Consistent marginals for the spin-½ XX bond-alternating chain with a staggered field along z

Each cell n ∈ ℤ has spins aₙ and bₙ of length ½ (ħ = 1), and

H = Σₙ [aˣₙbˣₙ + aʸₙbʸₙ + 0.75 (bˣₙaˣₙ₊₁ + bʸₙaʸₙ₊₁) + 0.5 aᶻₙ − 0.5 bᶻₙ].

Bound the ground-state energy per cell, e, by requiring a cluster's density matrix to look translation invariant.

Gaps and percentages come from the printed, rounded numbers, unless stated otherwise.

On the consecutive sites a₁, b₁, a₂, b₂, a₃ (written a₁…a₃), sharing each term equally among its copies gives

K = (1/2) (aˣ₁bˣ₁ + aʸ₁bʸ₁ + aˣ₂bˣ₂ + aʸ₂bʸ₂) + (3/8) (bˣ₁aˣ₂ + bʸ₁aʸ₂ + bˣ₂aˣ₃ + bʸ₂aʸ₃) + (1/6) (aᶻ₁ + aᶻ₂ + aᶻ₃) − (1/4) (bᶻ₁ + bᶻ₂),

whose translates add up to H. The lowest sectors of K begin at −0.475 for total Sᶻ = −3/2 (5 states), −0.82374 for −½ (10) and −0.657 for ½ (10). So e ≥ −0.8238 (bounds are verified and rounded outwards). Averaged over translations, the true state has the same reduced density matrix (marginal) on a₁b₁a₂ and a₂b₂a₃, and minimizing ⟨K⟩ under that condition raises the bound to −0.7848. To see what matters, each row below requires one more operator to have the same mean on all its copies in the cluster. Each was picked for its gain and simplicity, from up to 13 tried at that step.

operator | copies' means in the previous optimal density matrix | e ≥ | part of the full gain so far | lost if only this row is dropped (from unrounded values)
bᶻₙaᶻₙ₊₁ | −0.134, −0.188 | −0.8051 | 48% | under 0.1%
aᶻₙbᶻₙ | −0.216, −0.185 | −0.7944 | 75% | under 0.1%
aᶻₙ | −0.36, −0.27, −0.41 | −0.78761 | 93% | 15%
aˣₙbˣₙ + aʸₙbʸₙ | −0.307, −0.295 | −0.78731 | 94% | 6%
bˣₙaˣₙ₊₁ + bʸₙaʸₙ₊₁ | −0.201, −0.225 | −0.7854 | 98% | 5%

The multipliers of these conditions add terms that cancel between translates. Rounded, they give the certificate

K′ = 0.25 (aˣ₁bˣ₁ + aʸ₁bʸ₁) + 0.75 (aˣ₂bˣ₂ + aʸ₂bʸ₂) + 0.55 (bˣ₁aˣ₂ + bʸ₁aʸ₂) + 0.2 (bˣ₂aˣ₃ + bʸ₂aʸ₃) + 0.5 aᶻ₂ − 0.25 bᶻ₁ − 0.25 bᶻ₂ − 0.05 aᶻ₁bᶻ₁ + 0.05 aᶻ₂bᶻ₂.

The multiplier of bᶻₙaᶻₙ₊₁ rounds to zero. The lowest sectors of K′ begin at −0.7873 for total Sᶻ = −½, −0.778 for ½ and −0.747 for 3/2. So e ≥ −0.7873. The last row's −0.7854 uses the multipliers before rounding, and the full −0.7848 uses all the conditions, in separate certificates.

Matrix-product states of bond dimension χ give e ≤ −0.7798 (χ = 2), −0.78160 (χ = 4) and −0.78161 (χ = 8 to 32). The best product state found has −0.58036, so the correlation energy is about 0.20125. The table's three lower bounds impose no condition, equal means for the terms of H, and equal marginals. The gap from the third to −0.78161 is given relative to the correlation energy.

best cluster tried of each length | states | no condition | terms of H | marginals | gap | time
a₁b₁a₂ | 8 | −0.854 | −0.849 | −0.849 | 33% | 0.4 s
a₁…b₂ | 16 | −0.839 | −0.801 | −0.801 | 9.6% | 0.04 s
a₁…a₃ | 32 | −0.8238 | −0.7854 | −0.7848 | 1.6% | 0.06 s
a₁…b₃ | 64 | −0.814 | −0.7847 | −0.7847 | 1.5% | 0.07 s
a₁…a₄ | 128 | −0.812 | −0.78242 | −0.78224 | 0.31% | 0.1 s
a₁…b₄ | 256 | −0.804 | −0.78235 | −0.78224 | 0.31% | 0.3 s
a₁…a₅ | 512 | −0.805 | −0.78189 | −0.78176 | 0.075% | 2 s

Hence −0.78176 ≤ e ≤ −0.78161. The lower bound comes from the marginals on a₁…a₅, by a separate certificate that is not printed. On a₁…a₅, operators outside H close 46% of the gap left at −0.78189.

uncertified mean | optimum on 5 spins | on 9 | trial state
aˣₙbˣₙ + aʸₙbʸₙ | −0.298 | −0.296 | −0.296
bˣₙaˣₙ₊₁ + bʸₙaʸₙ₊₁ | −0.208 | −0.198 | −0.198
aᶻₙ | −0.331 | −0.337 | −0.337
bᶻₙ | 0.329 | 0.337 | 0.337
bᶻₙaᶻₙ₊₁ | −0.152 | −0.153 | −0.153
aᶻₙbᶻₙ | −0.198 | −0.201 | −0.201

The optimum has entropy 0.67 bits on a₁…a₃ but 0.82 on a₁b₁a₂, a drop that no translation-invariant state can have. On a₁…a₅ the drop is 0.17 bits.

With coefficient g on O = −aᶻₙ + bᶻₙ, equal marginals within a₁…b₄ and freshly optimized trial states with χ ≤ 16 give:

g | e ≥ | e ≤ | product state | gap | ⟨O⟩ at the optimum | in the trial state
−0.25 | −0.6406 | −0.6373 | −0.4732 | 2.0% | 0.436 | 0.456
−0.5 | −0.78224 | −0.78161 | −0.58036 | 0.31% | 0.671 | 0.675
−0.75 | −0.96660 | −0.96646 | −0.75893 | 0.067% | 0.792 | 0.793
−1 | −1.173827 | −1.173793 | −1.000000 | 0.020% | 0.860 | 0.860
−1.5 | −1.622946 | −1.622941 | −1.500000 | 0.0041% | 0.927 | 0.927